The order of the low levels of He₃H⁵⁺ (centred triangle, R = 1.25 bohr)

Two electrons move in the continuum around fixed nuclei: He(1), He(2) and He(3) form an equilateral triangle, at a distance R from H at its centre, where R = 1.25. In atomic units Ĥ = h₁ + h₂ + 1/r₁₂, with h = −∇²/2 − 1/r_H − 2/r_He(1) − 2/r_He(2) − 2/r_He(3). Energies omit the nuclear repulsion, 3·2/1.25 + 3·4/2.165 ≈ 10.343. The point group is D3h, with H at (0, 0, 0), He(1) at (1.25, 0, 0), He(2) at (−0.63, 1.08, 0) and He(3) at (−0.63, −1.08, 0). Levels are numbered 1¹A₁′, 2¹A₁′, … in each sector. How much of their order can be proved?

Bounds are rounded outwards (lower ones down, upper ones up). Gaps come from the printed numbers.

The states of h below −1.17 are counted by the eigenvalues above 1 of its Birman–Schwinger kernel. Expanding that in 2024 Sturmians, with a bound on the rest, shows that eigenvalue number 29 is at most 0.974, so there are only 28: 6×a₁′ + 6×e′ + 3×a₂″ + 3×e″ + a₂′. Gaussian orbitals |i⟩ approximate those, and e′ + a₁′ + e″ more allow for correlation. Bounds on their residuals prove h ≥ Σ eᵢ|i⟩⟨i| − 1.17(1 − P), where P projects on all 33. These are the main ones used below, with their radius about the centre of charge, their mean inverse distance from each kind of centre (which shows where they sit) and their e:

orbital | √⟨r²⟩ | ⟨1/r_H⟩ | ⟨1/r_He(1)⟩ | e
1a₁′ | 1.11 | 1.28 | 0.92 | −5.285
1e′ | 1.40 | 0.82 | 1.05 | −4.490
2a₁′ | 1.51 | 1.24 | 0.84 | −3.142
1a₂″ | 1.57 | 0.80 | 0.61 | −3.054
2e′ | 1.8 | 0.67 | 0.64 | −2.640
3a₁′ | 2.2 | 0.55 | 0.54 | −2.314
1e″ | 2.1 | 0.57 | 0.53 | −2.216
3e′ | 2.7 | 0.49 | 0.48 | −2.020

Without repulsion a configuration has its bare energy, the sum of its e. A state with an electron outside P is only known to lie above −5.285 − 1.17 = −6.455, a ceiling on every bound from these orbitals. Bazley's projection restores part of the repulsion: by Cauchy–Schwarz, 1/r₁₂ is at least the operator that is (Q r₁₂ Q)⁻¹ on a set Q of configurations and 0 elsewhere, so that replacement lowers every level. Here Q holds all 1089 products, and the true Ĥ in the same space gives upper bounds (35 s). Each gap is relative to the level's distance below the one-electron ion at −5.284.

level | leading configuration (uncertified) | its bare energy | lower | upper | gap
1¹A₁′ | (1a₁′)² 95% | −5.285 − 5.285 = −10.570 | −9.790 | −9.751 | 0.87%
1³E′ | 1a₁′ 1e′ 99% | −5.285 − 4.490 = −9.775 | −9.226 | −9.211 | 0.38%
1¹E′ | 1a₁′ 1e′ 83% | −5.285 − 4.490 = −9.775 | −8.985 | −8.936 | 1.3%
1³A₂′ | (1e′)² over 99% | −4.490 − 4.490 = −8.980 | −8.490 | −8.478 | 0.38%
2¹E′ | (1e′)² 79% | −4.490 − 4.490 = −8.980 | −8.239 | −8.145 | 3.3%
2¹A₁′ | (1e′)² 80% | −4.490 − 4.490 = −8.980 | −8.126 | −8.024 | 3.7%
1³A₁′ | 1a₁′ 2a₁′ 98% | −5.285 − 3.142 = −8.427 | −7.834 | −7.791 | 1.7%
1³A₂″ | 1a₁′ 1a₂″ 98% | −5.285 − 3.054 = −8.339 | −7.777 | −7.754 | 0.93%
1¹A₂″ | 1a₁′ 1a₂″ 96% | −5.285 − 3.054 = −8.339 | −7.689 | −7.638 | 2.2%
3¹A₁′ | 1a₁′ 2a₁′ 78% | −5.285 − 3.142 = −8.427 | −7.615 | −7.474 | 6.4%
2³E′ | 1a₁′ 2e′ 97% | −5.285 − 2.640 = −7.925 | −7.391 | −7.368 | 1.1%
3¹E′ | 1a₁′ 2e′ 89% | −5.285 − 2.640 = −7.925 | −7.349 | −7.310 | 1.9%
2³A₁′ | 1a₁′ 3a₁′ 96% | −5.285 − 2.314 = −7.599 | −7.145 | −7.126 | 1.0%
4¹A₁′ | 1a₁′ 3a₁′ 91% | −5.285 − 2.314 = −7.599 | −7.122 | −7.087 | 1.9%
1¹E″ | 1a₁′ 1e″ 53% | −5.285 − 2.216 = −7.501 | −7.087 | −7.074 | 0.73%
3³E′ | 1e′ 2a₁′ 97% | −4.490 − 3.142 = −7.632 | −7.087 | −7.041 | 2.6%
1³E″ | 1a₁′ 1e″ 57% | −5.285 − 2.216 = −7.501 | −7.054 | −7.036 | 1.0%
4¹E′ | 1a₁′ 3e′ 49% | −5.285 − 2.020 = −7.305 | −6.974 | −6.910 | 3.9%
2³E″ | 1e′ 1a₂″ 56% | −4.490 − 3.054 = −7.544 | −6.970 | −6.947 | 1.4%
4³E′ | 1a₁′ 3e′ 96% | −5.285 − 2.020 = −7.305 | −6.910 | −6.887 | 1.4%
2¹E″ | 1e′ 1a₂″ 50% | −4.490 − 3.054 = −7.544 | −6.901 | −6.857 | 2.8%
5¹E′ | 1a₁′ 3e′ 43% | −5.285 − 2.020 = −7.305 | −6.859 | −6.786 | 4.9%

The same calculation puts every other level at −6.729 or above, so exactly 5·1 + 7·2 + 4·3 + 6·6 = 67 states lie lower, counting each level's spin and spatial degeneracy. The proved order is 1¹A₁′ < 1³E′ < 1¹E′ < 1³A₂′ < 2¹E′ < 2¹A₁′ < 1³A₁′ < 1³A₂″ < 1¹A₂″ < 3¹A₁′ < 2³E′ < 3¹E′ < 2³A₁′ < {4¹A₁′, 1¹E″, 3³E′, 1³E″} < {4¹E′, 2³E″, 4³E′, 2¹E″, 5¹E′}, with chains of overlapping enclosures in braces. Within braces, 4¹A₁′ and 1¹E″ lie below 1³E″; 4¹E′ lies below 2¹E″ and 5¹E′; 2³E″ lies below 4³E′ and 2¹E″; 4³E′ lies below 5¹E′. Repulsion puts 1¹A₂″ below 3¹A₁′, although 1a₁′ 1a₂″ starts 0.088 above 1a₁′ 2a₁′.

Separate Temple–Lehmann bounds with correlated Gaussians narrow 1¹A₁′ to [−9.7567422, −9.7567023], 1³E′ to [−9.212796, −9.212689] and 1¹E′ to [−8.943805, −8.943382].

Where one configuration makes up at least half of both a triplet and a singlet of the same symmetry, the best of these enclosures test Hund's rule. The means are those of the pure configuration in each spin:

configuration | levels | ⟨r₁₂⟩ | ⟨1/r₁₂⟩ | singlet − triplet | lower level
1a₁′ 1e′ | 1³E′, 1¹E′ | 1.95, 1.35 | 0.576, 1.02 | [0.268884, 0.269414] | triplet
1a₁′ 2a₁′ | 1³A₁′, 3¹A₁′ | 1.77, 1.63 | 0.653, 0.947 | [0.176, 0.360] | triplet
1a₁′ 1a₂″ | 1³A₂″, 1¹A₂″ | 1.91, 1.68 | 0.605, 0.759 | [0.065, 0.139] | triplet
1a₁′ 2e′ | 2³E′, 3¹E′ | 2.00, 1.93 | 0.583, 0.682 | [0.019, 0.081] | triplet
1a₁′ 3a₁′ | 2³A₁′, 4¹A₁′ | 2.34, 2.32 | 0.491, 0.541 | [0.004, 0.058] | triplet
1a₁′ 1e″ | 1³E″, 1¹E″ | 2.22, 2.20 | 0.524, 0.567 | [−0.051, −0.020] | singlet
1e′ 1a₂″ | 2³E″, 2¹E″ | 1.98, 1.96 | 0.580, 0.631 | [0.046, 0.113] | triplet